Onsager's bound for 16 ions in a round harmonic trap

16 classical point ions move in three dimensions, each of charge q = 1. A pair at distance r has the energy qq′/r, and the trap gives each particle ρ²/2, where ρ is its distance from the centre. Enclose the lowest energy E₀.

Bounds are rounded outwards (lower ones down, upper ones up). Gaps come from the printed bounds.

Onsager's idea is to smear each charge over a ball of radius a. By Newton's theorem that can only lower the repulsions, and it adds the self-energy 3q²/(5a). The result is a charged fluid, whose energy is convex in its density, so it can't lie below the fluid's equilibrium.

The fluid. A layer that encloses the charge y balances at ρ³ = y, and adds (3/2)(y²)^(1/3) per unit charge, whose integral is 0.9(y⁵)^(1/3). Here y runs from 0 to 16, so ρ runs from 0 to 2.5198 and the energy is 91.434.

Smearing also raises a particle's trap energy by (3/10)qa². The two costs are least at a³ = q, when the ball has the fluid's density, and then total 0.9q²/a. So a = 1, and with the unrounded a each particle costs 0.9. Subtracting 14.400 gives E₀ ≥ 77.034.

The best of 300 numerical descents gives 77.034 ≤ E₀ ≤ 77.382. Its particles lie at these ρ:
fluid | crystal | 2a | median distance to the nearest particle
0.00–2.52 | 1 at 0.00, 15 at 1.84–1.86 | 2.00 | 1.65

Overlapping balls account for 9.0% of the gap (uncertified, from unrounded values): 48 pairs within 2.00, the closest at 1.55. The rest is the smeared crystal's energy above the fluid's. Relative to the correlation energy, 14.05, by which the crystal undercuts the 91.434 of the fluid, the gap is 2.5%. Other shapes, each at its best size, do no better:
smearing | lower bound | gap
hollow spheres | 76.31 | 7.6%
Gaussian clouds | 76.545 | 6.0%

By the virial theorem the trap holds a third of E₀, so in any ground state its energy is between 25.678 and 25.794, and the root-mean-square ρ between 1.7915 and 1.7957.